Freezing one spin at a time: a lower bound for a 14-site piece of the square lattice in the attractive Hubbard model

The sites, with one orbital each, lie on a square grid:

     1
 2   3   4   5   6
 7   8       9  10  11
            12  13  14

The 17 nearest-neighbour bonds are 2–3–4–5–6, 7–8, 9–10–11, 12–13–14, 1–3, 2–7, 3–8, 5–9, 6–10, 9–12, 10–13 and 11–14. The Hamiltonian is H = −Σ tᵢⱼhᵢⱼ + U Σ nᵢ↑nᵢ↓, where hᵢⱼ = Σσ (c†ᵢσ cⱼσ + h.c.) hops along a bond. The hopping tᵢⱼ is 0.3 on 4–5, and 1 on the other bonds, with U = −4.

We bound E₀, the lowest energy of this finite lattice model with 12 electrons, from below using only 14×14 matrices.

Bounds are rounded outwards (lower ones down, upper ones up), unless marked “about”. Gaps and percentages come from the printed numbers.

The one-electron levels are ±2.680, ±2.290, ±1.430, ±0.921, ±0.869, ±0.121 and 0 (twice), so 12 free electrons close a shell below a gap of 0.121. Minimizing the one-body part and the interaction separately gives about −40.62. From above, the best determinant found gives −30.959 and a matrix-product state of bond dimension 200 gives E₀ ≤ −32.036, a correlation energy of 1.077.

Every multiplet has a state with six electrons of each spin. Write H = H↑ + H↓, where H↑ has the up spins' one-body terms and half of the interaction. The down electrons don't move in H↑ (a Falicov–Kimball model), so its minimum is found by freezing them on six sites, lowering those by 2, and filling the lowest six levels. H↓ has the same minimum. There are 3,003 patterns, in 2,211 symmetry classes, and all were bounded in interval arithmetic in 0.08 s. These are the lowest eight and the highest two. A bond is cut if just one of its ends holds a frozen electron.

frozen on | equivalent patterns | bonds cut | moving electrons there | energy ≥
{3, 5, 7, 10, 12, 14} | 1 | 17 | 4.90 | −16.7962
{3, 6, 7, 9, 11, 13} | 1 | 16 | 4.91 | −16.7760
{3, 5, 7, 9, 11, 13} | 1 | 15 | 4.87 | −16.4585
{3, 5, 7, 10, 11, 12} | 1 | 15 | 4.87 | −16.4575
{2, 3, 5, 10, 12, 14} | 2 | 15 | 4.87 | −16.4561
{3, 6, 7, 10, 12, 14} | 1 | 14 | 4.87 | −16.4400
{2, 3, 6, 9, 11, 13} | 2 | 14 | 4.87 | −16.4376
{3, 6, 7, 9, 13, 14} | 1 | 14 | 4.87 | −16.4367
{1, 4, 5, 6, 11, 14} | 1 | 6 | 4.02 | −15.1350
{2, 5, 6, 7, 11, 14} | 2 | 7 | 4.03 | −15.0510

With {3, 5, 7, 10, 12, 14} frozen, the filled levels are −3.860, −3.499, −2.745, −2.360, −2.325 and −2.007, and the next is 0.000. No pattern cuts more than its 17 bonds. Before rounding, the filled levels add up to the table's first energy, so E₀ ≥ 2×(−16.7962) = −33.5924. That closes 82% of the distance from −40.62 to the upper bound and leaves 145% of the correlation energy.

Nothing yet makes the frozen and the moving electrons share one density, as the two spins do at Sᶻ = 0 in any multiplet. Adding Σ wᵢ(nᵢ↑ − nᵢ↓) to H↑ and subtracting it from H↓ leaves H unchanged, and keeps the halves mirror images. A moving electron now pays wᵢ and a frozen one −wᵢ. The table gives mean densities per spin and site for the pattern above, each rounded on its own, and tuned values of w, with w₁ = 0.

equivalent sites | frozen | moving | trial state | w
1 | 0 | 0.09 | 0.15 | 0
2, 8 | 0 | 0.13 | 0.19 | 0
3 | 1 | 0.75 | 0.65 | −0.63
4 | 0 | 0.09 | 0.15 | −0.08
5 | 1 | 0.84 | 0.53 | −0.81
6 | 0 | 0.15 | 0.48 | −0.81
7 | 1 | 0.83 | 0.67 | −0.56
9 | 0 | 0.18 | 0.48 | −0.8
10 | 1 | 0.81 | 0.52 | −0.82
11 | 0 | 0.15 | 0.48 | −0.8
12 | 1 | 0.83 | 0.51 | −0.81
13 | 0 | 0.18 | 0.48 | −0.8
14 | 1 | 0.85 | 0.52 | −0.82

lowest patterns now | bonds cut | filled levels' sum ≥ | Σw over the pattern | energy ≥
{3, 6, 7, 9, 11, 13} | 16 | −20.9611 | −4.4 | −16.5611
{2, 4, 6, 9, 11, 13} | 14 | −19.8508 | −3.29 | −16.5608
{3, 5, 7, 10, 12, 14} | 17 | −21.0098 | −4.45 | −16.5598
{1, 2, 5, 10, 12, 14} | 14 | −19.8196 | −3.26 | −16.5596
{1, 2, 6, 9, 11, 13} | 13 | −19.7677 | −3.21 | −16.5577
{2, 3, 7, 8, 11, 13} | 7 | −19.3473 | −2.79 | −16.5573

So E₀ ≥ 2×(−16.5611) = −33.1222, and the gap shrinks by 30%, to 101% of the correlation energy. For other U and electron numbers N the same steps give:

U | N | a lowest pattern at w = 0 | bonds cut | E₀ ≥ | with tuned w | E₀ ≤ (determinant)
0.5 | 12 | {2, 6, 8, 9, 11, 13} | 14 | −15.666 | −15.496 | −15.290
2 | 12 | {1, 2, 4, 5, 8, 14} | 10 | −13.662 | −13.047 | −11.846
4 | 12 | {1, 2, 4, 5, 8, 14} | 10 | −11.928 | −11.060 | −8.550
8 | 12 | {1, 2, 4, 7, 8, 12} | 7 | −10.108 | −9.171 | −5.990
16 | 12 | {1, 4, 5, 6, 11, 14} | 6 | −9.074 | −8.154 | −5.066
−4 | 6 | {3, 5, 13} | 10 | −18.914 | −18.372 | −16.846
−4 | 8 | {3, 5, 7, 13} | 12 | −23.898 | −23.408 | −21.567
−4 | 10 | {3, 5, 7, 10, 12} | 15 | −28.795 | −28.319 | −26.267
−4 | 14 | {1, 4, 6, 7, 9, 11, 13} | 15 | −37.261 | −37.261 | −34.609
−4 | 16 | {1, 2, 4, 6, 8, 9, 11, 13} | 17 | −41.593 | −41.123 | −38.959
−4 | 18 | {1, 2, 4, 6, 8, 9, 11, 13, 14} | 15 | −44.795 | −44.319 | −42.267